From DQG towards DQG+T1+T2, one inequality at a time: borylcyclobutadiene (C₄H₅B), (4e, 5o)

The model geometry is planar Cs, with these bond lengths in Å: C1–C2 1.33; C1–C4 1.58; C2–C3 1.52; C3–C4 1.35; B–C4 1.51; C1–H1 1.07; C2–H2 1.07; C3–H3 1.07; B–H4 1.17; B–H5 1.17. Angles: C4–C1–C2 90°, B–C4–C1 137°, H1–C1–C2 136°, H2–C2–C1 136°, H3–C3–C2 133°, H4–B–C4 119°, H5–B–C4 121°. Dihedral: H4–B–C4–C1 180°. H is the Coulomb Hamiltonian of 4 electrons in the 5 natural orbitals of a ¹A′ CASSCF/def2-SVP solution, with 15 inner orbitals (15 a′) kept full. This finite model is defined by its integrals in double precision, and its lower bounds say nothing about the continuum.

Orbitals (Cs labels; main atomic weights; outer means beyond the valence shells):
1 (a″): π(C–C); C2 2p 29%, C1 2p 27%, C3 2p 22%
2 (a″): mixed π; C4 2p 28%, C3 2p 21%, C2 2p 21%
3 (a″): mixed π; C3 2p 31%, C1 2p 26%, C4 2p 20%
4 (a″): π*(C–C); C2 2p 31%, C1 2p 25%, C3 2p 25%
5 (a″): partly outer

The determinant Φ with occupations |22000⟩ lies at −178.7730 hartree. E is H's lowest singlet eigenvalue, in millihartree (mEh) from there, and −E will be called the correlation energy. Starting from the DQG lower bound, how much does each short violated inequality of type T1 or T2 buy?

Energy bounds are rounded outwards (lower ones down, upper ones up). The gaps and percentages that follow come from the printed numbers.

⟨H⟩ is linear in the one- and two-electron density matrices (the moments), so its minimum under conditions that every state obeys is a lower bound, here certified in interval arithmetic. The minimizing moments are called the optimum. With annihilators a, occupations n = a†a and their total N, ⟨B†B⟩ ≥ 0 for any linear combination B of monomials aa (D), a†a† (Q) or a†a (G). For aaa (T1) or a†aa (T2), the three-electron terms cancel in ⟨B†B + BB†⟩ ≥ 0. The moments are spin-invariant, and obey the sum rules ⟨X(N − 4)⟩ = ⟨XS_z⟩ = 0 for X = 1 or a†a.

Full CI (50 ¹A′ functions) gives a state Ψ with the leading weights |22000⟩ 0.877, |20200⟩ 0.049, |11110⟩ 0.045, |02200⟩ 0.0094, |20020⟩ 0.0086, |02020⟩ 0.0043 and occupations 1.919, 1.830, 0.169, 0.078, 0.005. Ψ proves E ≤ −68.5510 and is numerically exact, so a lower bound's gap to that is its own slack. DQG gives E ≥ −69.683, a gap of 1.7% of the correlation energy, and DQG+T1+T2 gives E ≥ −68.5530 (0.0029%, in 0.7 s). Each step below finds a few monomials that expose a violation in the last optimum, imposes the condition on all their combinations (a small block of its matrix), and minimizes again. Progress is given as a share of the way from DQG to DQG+T1+T2. Moments are uncertified, and those of the DQG optimum include the occupations 1.919, 1.819, 0.180, 0.077, 0.005.

Step 1. The optimum violates T2 on orbitals 2, 3 [mixed π] and 4 [π*(C–C)]. Take B₁ = a†₂↓a₄↑a₂↑ and B₂ = a†₃↓a₄↑a₃↑ (braces are anticommutators).
rounded mean of | Ψ | DQG
{B₁†, B₁} = n₂↑(1−n₂↓)n₄↑ + (1−n₂↑)n₂↓(1−n₄↑) = n₂↓ − n₂↑n₂↓ + n₂↑n₄↑ − n₂↓n₄↑ | 0.0168 | 0.0119
{B₂†, B₂} = n₃↑(1−n₃↓)n₄↑ + (1−n₃↑)n₃↓(1−n₄↑) | 0.0016 | 0.0010
{B₁†, B₂} = [n₄↑ + (1−n₄↑)]a†₂↑a†₃↓a₃↑a₂↓ = a†₂↑a†₃↓a₃↑a₂↓ | 0.0049 | 0.0082
In the last column the cross term's size exceeds the Cauchy–Schwarz limit √(0.0119×0.0010) = 0.0034. For B = B₁ − 2B₂, ⟨B†B + BB†⟩ = 0.0119 + 4×0.0010 − 4×0.0082 = −0.0169, against 0.0036 in Ψ. Then E ≥ −69.563, up by 0.120, and 11% of the way.

Step 2. The optimum violates T2 on orbitals 1 [π(C–C)], 3 [mixed π] and 4 [π*(C–C)]. Take B₁ = a†₁↓a₃↑a₁↑ and B₂ = a†₄↓a₄↑a₃↑.
rounded mean of | Ψ | after step 1
{B₁†, B₁} = n₁↑(1−n₁↓)n₃↑ + (1−n₁↑)n₁↓(1−n₃↑) = n₁↓ − n₁↑n₁↓ + n₁↑n₃↑ − n₁↓n₃↑ | 0.0168 | 0.0134
{B₂†, B₂} = n₃↑n₄↑(1−n₄↓) + (1−n₃↑)(1−n₄↑)n₄↓ | 0.0015 | 0.0011
{B₁†, B₂} = −[n₃↑ + (1−n₃↑)]a†₁↑a†₄↓a₄↑a₁↓ = −a†₁↑a†₄↓a₄↑a₁↓ | −0.0049 | −0.0075
In the last column the cross term's size exceeds the Cauchy–Schwarz limit √(0.0134×0.0011) = 0.0038. For B = B₁ + 2B₂, ⟨B†B + BB†⟩ = 0.0134 + 4×0.0011 − 4×0.0075 = −0.0122, against 0.0032 in Ψ. Then E ≥ −69.337, up by 0.226, and 31% of the way.

Step 3. The optimum violates T2 on orbitals 1 [π(C–C)], 2, 3 [mixed π] and 4 [π*(C–C)]. Take B₁ = a†₃↓a₄↑a₁↑ and B₂ = a†₁↓a₂↑a₁↑.
rounded mean of | Ψ | after step 2
{B₁†, B₁} = n₁↑(1−n₃↓)n₄↑ + (1−n₁↑)n₃↓(1−n₄↑) = n₃↓ − n₁↑n₃↓ + n₁↑n₄↑ − n₃↓n₄↑ | 0.0183 | 0.0172
{B₂†, B₂} = n₁↑(1−n₁↓)n₂↑ + (1−n₁↑)n₁↓(1−n₂↑) | 0.0015 | 0.0019
{B₁†, B₂} = [n₁↑ + (1−n₁↑)]a†₁↓a†₄↑a₃↓a₂↑ = a†₁↓a†₄↑a₃↓a₂↑ | 0.0052 | 0.0069
In the last column the cross term's size exceeds the Cauchy–Schwarz limit √(0.0172×0.0019) = 0.0057. For B = B₁ − 2B₂, ⟨B†B + BB†⟩ = 0.0172 + 4×0.0019 − 4×0.0069 = −0.0028, against 0.0035 in Ψ. Then E ≥ −69.289, up by 0.048, and 35% of the way.

Step 4. The optimum violates T2 on orbitals 2, 3 [mixed π] and 4 [π*(C–C)]. Take B₁ = a†₂↓a₄↑a₃↑, B₂ = a†₃↓a₄↑a₂↑, B₃ = a†₂↓a₄↑a₂↑ and B₄ = a†₃↓a₄↑a₃↑.
rounded mean of | Ψ | after step 3
{B₁†, B₁} = (1−n₂↓)n₃↑n₄↑ + n₂↓(1−n₃↑)(1−n₄↑) = n₂↓ − n₂↓n₃↑ − n₂↓n₄↑ + n₃↑n₄↑ | 0.8802 | 0.8780
{B₂†, B₂} = n₂↑(1−n₃↓)n₄↑ + (1−n₂↑)n₃↓(1−n₄↑) | 0.0538 | 0.0557
{B₃†, B₃} = n₂↑(1−n₂↓)n₄↑ + (1−n₂↑)n₂↓(1−n₄↑) | 0.0168 | 0.0150
{B₄†, B₄} = n₃↑(1−n₃↓)n₄↑ + (1−n₃↑)n₃↓(1−n₄↑) | 0.0016 | 0.0022
{B₁†, B₂} = −[n₄↑ + (1−n₄↑)]a†₃↑a†₃↓a₂↓a₂↑ = −a†₃↑a†₃↓a₂↓a₂↑ | 0.2112 | 0.2139
{B₁†, B₃} = [(1−n₂↓)n₄↑ − n₂↓(1−n₄↑)]a†₃↑a₂↑ = −(n₂↓ − n₄↑)a†₃↑a₂↑ | 0.0003 | −0.0020
{B₁†, B₄} = −[n₃↑n₄↑ − (1−n₃↑)(1−n₄↑)]a†₃↓a₂↓ = (1 − n₃↑ − n₄↑)a†₃↓a₂↓ | −0.0002 | 0.0018
{B₂†, B₃} = −[n₂↑n₄↑ − (1−n₂↑)(1−n₄↑)]a†₂↓a₃↓ = (1 − n₂↑ − n₄↑)a†₂↓a₃↓ | 0.0003 | 0.0022
{B₂†, B₄} = [(1−n₃↓)n₄↑ − n₃↓(1−n₄↑)]a†₂↑a₃↑ = −(n₃↓ − n₄↑)a†₂↑a₃↑ | −0.0001 | −0.0023
{B₃†, B₄} = [n₄↑ + (1−n₄↑)]a†₂↑a†₃↓a₃↑a₂↓ = a†₂↑a†₃↓a₃↑a₂↓ | 0.0049 | 0.0058
For B = B₁ − 4B₂ + 3B₃ − 6B₄, the last column gives ⟨B†B + BB†⟩ = 0.8780 + 16×0.0557 + 9×0.0150 + 36×0.0022 − 8×0.2139 − 6×0.0020 − 12×0.0018 − 24×0.0022 − 48×0.0023 − 36×0.0058 = −0.1334, against 0.0760 in Ψ. Then E ≥ −69.209, up by 0.080, and 42% of the way.

Step 5. The optimum violates T2 on orbitals 1 [π(C–C)], 2, 3 [mixed π] and 4 [π*(C–C)]. Take B₁ = a†₂↓a₄↑a₁↑, B₂ = a†₂↓a₄↑a₂↑, B₃ = a†₃↓a₄↑a₃↑ and B₄ = a†₄↓a₄↑a₃↑.
rounded mean of | Ψ | after step 4
{B₁†, B₁} = n₁↑(1−n₂↓)n₄↑ + (1−n₁↑)n₂↓(1−n₄↑) = n₂↓ − n₁↑n₂↓ + n₁↑n₄↑ − n₂↓n₄↑ | 0.01880 | 0.01891
{B₂†, B₂} = n₂↑(1−n₂↓)n₄↑ + (1−n₂↑)n₂↓(1−n₄↑) | 0.01684 | 0.01555
{B₃†, B₃} = n₃↑(1−n₃↓)n₄↑ + (1−n₃↑)n₃↓(1−n₄↑) | 0.00156 | 0.00233
{B₄†, B₄} = n₃↑n₄↑(1−n₄↓) + (1−n₃↑)(1−n₄↑)n₄↓ | 0.00153 | 0.00208
{B₁†, B₂} = [(1−n₂↓)n₄↑ − n₂↓(1−n₄↑)]a†₁↑a₂↑ = −(n₂↓ − n₄↑)a†₁↑a₂↑ | 0.00070 | 0.00089
{B₁†, B₃} = [n₄↑ + (1−n₄↑)]a†₁↑a†₃↓a₃↑a₂↓ = a†₁↑a†₃↓a₃↑a₂↓ | 0.00085 | 0.00070
{B₁†, B₄} = [n₄↑ + (1−n₄↑)]a†₁↑a†₄↓a₃↑a₂↓ = a†₁↑a†₄↓a₃↑a₂↓ | 0.00523 | 0.00629
{B₂†, B₃} = [n₄↑ + (1−n₄↑)]a†₂↑a†₃↓a₃↑a₂↓ = a†₂↑a†₃↓a₃↑a₂↓ | 0.00492 | 0.00560
{B₂†, B₄} = [n₄↑ + (1−n₄↑)]a†₂↑a†₄↓a₃↑a₂↓ = a†₂↑a†₄↓a₃↑a₂↓ | −0.00052 | −0.00103
{B₃†, B₄} = −[n₃↑n₄↑ − (1−n₃↑)(1−n₄↑)]a†₄↓a₃↓ = (1 − n₃↑ − n₄↑)a†₄↓a₃↓ | 0.00002 | 0.00047
For B = B₁ − B₂ + 2B₃ − 3B₄, the last column gives ⟨B†B + BB†⟩ = 0.01891 + 0.01555 + 4×0.00233 + 9×0.00208 − 2×0.00089 + 4×0.00070 − 6×0.00629 − 4×0.00560 − 6×0.00103 − 12×0.00047 = −0.00844, against 0.00323 in Ψ. Then E ≥ −69.186, up by 0.023, and 44% of the way.

Step 6. The optimum violates T2 on orbitals 2, 3 [mixed π] and 4 [π*(C–C)]. Take B₁ = a†₂↓a₄↑a₃↑, B₂ = a†₃↓a₄↑a₂↑ and B₃ = a†₄↓a₃↑a₂↑.
rounded mean of | Ψ | after step 5
{B₁†, B₁} = (1−n₂↓)n₃↑n₄↑ + n₂↓(1−n₃↑)(1−n₄↑) = n₂↓ − n₂↓n₃↑ − n₂↓n₄↑ + n₃↑n₄↑ | 0.88019 | 0.87696
{B₂†, B₂} = n₂↑(1−n₃↓)n₄↑ + (1−n₂↑)n₃↓(1−n₄↑) | 0.05379 | 0.05549
{B₃†, B₃} = n₂↑n₃↑(1−n₄↓) + (1−n₂↑)(1−n₃↑)n₄↓ | 0.01829 | 0.01962
{B₁†, B₂} = −[n₄↑ + (1−n₄↑)]a†₃↑a†₃↓a₂↓a₂↑ = −a†₃↑a†₃↓a₂↓a₂↑ | 0.21116 | 0.21517
{B₁†, B₃} = [n₃↑ + (1−n₃↑)]a†₄↑a†₄↓a₂↓a₂↑ = a†₄↑a†₄↓a₂↓a₂↑ | −0.09189 | −0.09194
{B₂†, B₃} = −[n₂↑ + (1−n₂↑)]a†₄↑a†₄↓a₃↓a₃↑ = −a†₄↑a†₄↓a₃↓a₃↑ | −0.02683 | −0.02831
For B = 2B₁ − 11B₂ − 6B₃, the last column gives ⟨B†B + BB†⟩ = 4×0.87696 + 121×0.05549 + 36×0.01962 − 44×0.21517 + 24×0.09194 − 132×0.02831 = −0.06939, against 0.06055 in Ψ. Then E ≥ −69.181, up by 0.005, and 44% of the way.

Step 7. The optimum violates T2 on orbitals 1 [π(C–C)], 2, 3 [mixed π] and 4 [π*(C–C)]. Take B₁ = a†₂↓a₄↑a₃↑, B₂ = a†₃↓a₄↑a₂↑, B₃ = a†₄↓a₃↑a₂↑ and B₄ = a†₃↓a₄↑a₁↑, with {B₃†, B₄} = 0.
rounded mean of | Ψ | after step 6
{B₁†, B₁} = (1−n₂↓)n₃↑n₄↑ + n₂↓(1−n₃↑)(1−n₄↑) = n₂↓ − n₂↓n₃↑ − n₂↓n₄↑ + n₃↑n₄↑ | 0.88019 | 0.87788
{B₂†, B₂} = n₂↑(1−n₃↓)n₄↑ + (1−n₂↑)n₃↓(1−n₄↑) | 0.05379 | 0.05502
{B₃†, B₃} = n₂↑n₃↑(1−n₄↓) + (1−n₂↑)(1−n₃↑)n₄↓ | 0.01829 | 0.01948
{B₄†, B₄} = n₁↑(1−n₃↓)n₄↑ + (1−n₁↑)n₃↓(1−n₄↑) | 0.01833 | 0.01891
{B₁†, B₂} = −[n₄↑ + (1−n₄↑)]a†₃↑a†₃↓a₂↓a₂↑ = −a†₃↑a†₃↓a₂↓a₂↑ | 0.21116 | 0.21353
{B₁†, B₃} = [n₃↑ + (1−n₃↑)]a†₄↑a†₄↓a₂↓a₂↑ = a†₄↑a†₄↓a₂↓a₂↑ | −0.09189 | −0.09204
{B₁†, B₄} = −[n₄↑ + (1−n₄↑)]a†₃↑a†₃↓a₂↓a₁↑ = −a†₃↑a†₃↓a₂↓a₁↑ | −0.00543 | −0.00526
{B₂†, B₃} = −[n₂↑ + (1−n₂↑)]a†₄↑a†₄↓a₃↓a₃↑ = −a†₄↑a†₄↓a₃↓a₃↑ | −0.02683 | −0.02789
{B₂†, B₄} = [(1−n₃↓)n₄↑ − n₃↓(1−n₄↑)]a†₂↑a₁↑ = −(n₃↓ − n₄↑)a†₂↑a₁↑ | −0.00379 | −0.00439
For B = 2B₁ − 10B₂ − 5B₃ − 2B₄, the last column gives ⟨B†B + BB†⟩ = 4×0.87788 + 100×0.05502 + 25×0.01948 + 4×0.01891 − 40×0.21353 + 20×0.09204 + 8×0.00526 − 100×0.02789 − 40×0.00439 = −0.04676, against 0.03057 in Ψ. Then E ≥ −69.169, up by 0.012, and 45% of the way.

Step 8. The optimum violates T2 on orbitals 1 [π(C–C)], 2, 3 [mixed π] and 4 [π*(C–C)]. Take B₁ = a†₁↓a₄↑a₁↑, B₂ = a†₁↓a₃↑a₂↑, B₃ = a†₃↓a₃↑a₁↑ and B₄ = a†₂↓a₂↑a₁↑.
rounded mean of | Ψ | after step 7
{B₁†, B₁} = n₁↑(1−n₁↓)n₄↑ + (1−n₁↑)n₁↓(1−n₄↑) = n₁↓ − n₁↑n₁↓ + n₁↑n₄↑ − n₁↓n₄↑ | 0.02822 | 0.02829
{B₂†, B₂} = (1−n₁↓)n₂↑n₃↑ + n₁↓(1−n₂↑)(1−n₃↑) | 0.01955 | 0.01959
{B₃†, B₃} = n₁↑n₃↑(1−n₃↓) + (1−n₁↑)(1−n₃↑)n₃↓ | 0.01671 | 0.01582
{B₄†, B₄} = n₁↑n₂↑(1−n₂↓) + (1−n₁↑)(1−n₂↑)n₂↓ | 0.00154 | 0.00203
{B₁†, B₂} = [(1−n₁↓) + n₁↓]a†₁↑a†₄↑a₃↑a₂↑ = a†₁↑a†₄↑a₃↑a₂↑ | 0.02258 | 0.02296
{B₁†, B₃} = −[n₁↑ + (1−n₁↑)]a†₃↓a†₄↑a₃↑a₁↓ = −a†₃↓a†₄↑a₃↑a₁↓ | 0.00039 | 0.00064
{B₁†, B₄} = −[n₁↑ + (1−n₁↑)]a†₂↓a†₄↑a₂↑a₁↓ = −a†₂↓a†₄↑a₂↑a₁↓ | −0.00033 | −0.00068
{B₂†, B₃} = −[n₃↑ + (1−n₃↑)]a†₂↑a†₃↓a₁↓a₁↑ = −a†₂↑a†₃↓a₁↓a₁↑ | 0.00026 | −0.00012
{B₂†, B₄} = −[n₂↑ + (1−n₂↑)]a†₂↓a†₃↑a₁↓a₁↑ = −a†₂↓a†₃↑a₁↓a₁↑ | −0.00026 | 0.00012
{B₃†, B₄} = [n₁↑ + (1−n₁↑)]a†₂↓a†₃↑a₃↓a₂↑ = a†₂↓a†₃↑a₃↓a₂↑ | 0.00492 | 0.00541
For B = 3B₁ − 3B₂ − 2B₃ + 5B₄, the last column gives ⟨B†B + BB†⟩ = 9×0.02829 + 9×0.01959 + 4×0.01582 + 25×0.00203 − 18×0.02296 − 12×0.00064 − 30×0.00068 − 12×0.00012 − 30×0.00012 − 20×0.00541 = −0.00965, against 0.02677 in Ψ. Then E ≥ −69.166, up by 0.003, and 46% of the way.

Some later steps, taken in the same way:
step | type | the block's lowest eigenvalue | E ≥ | of the way | gap over −E
10 | T2 | −0.000052 | −69.161 | 46% | 0.89%
15 | T2 | −0.00011 | −69.148 | 47% | 0.87%
20 | T2 | −0.000099 | −69.134 | 49% | 0.85%
28 | T2 | −0.000005 | −69.127 | 49% | 0.84%

At step 10, withdrawing the block of step 1, 2, 3, 4, 5, 6, 7 or 8 would cost under 0.001, 0.005, 0.010, 0.070, 0.028, under 0.001, 0.013 or 0.002 mEh. After step 28 the search finds nothing more to add. After step 28, the whole matrices still have an eigenvalue of −0.0012 in T1 and −0.0019 in T2.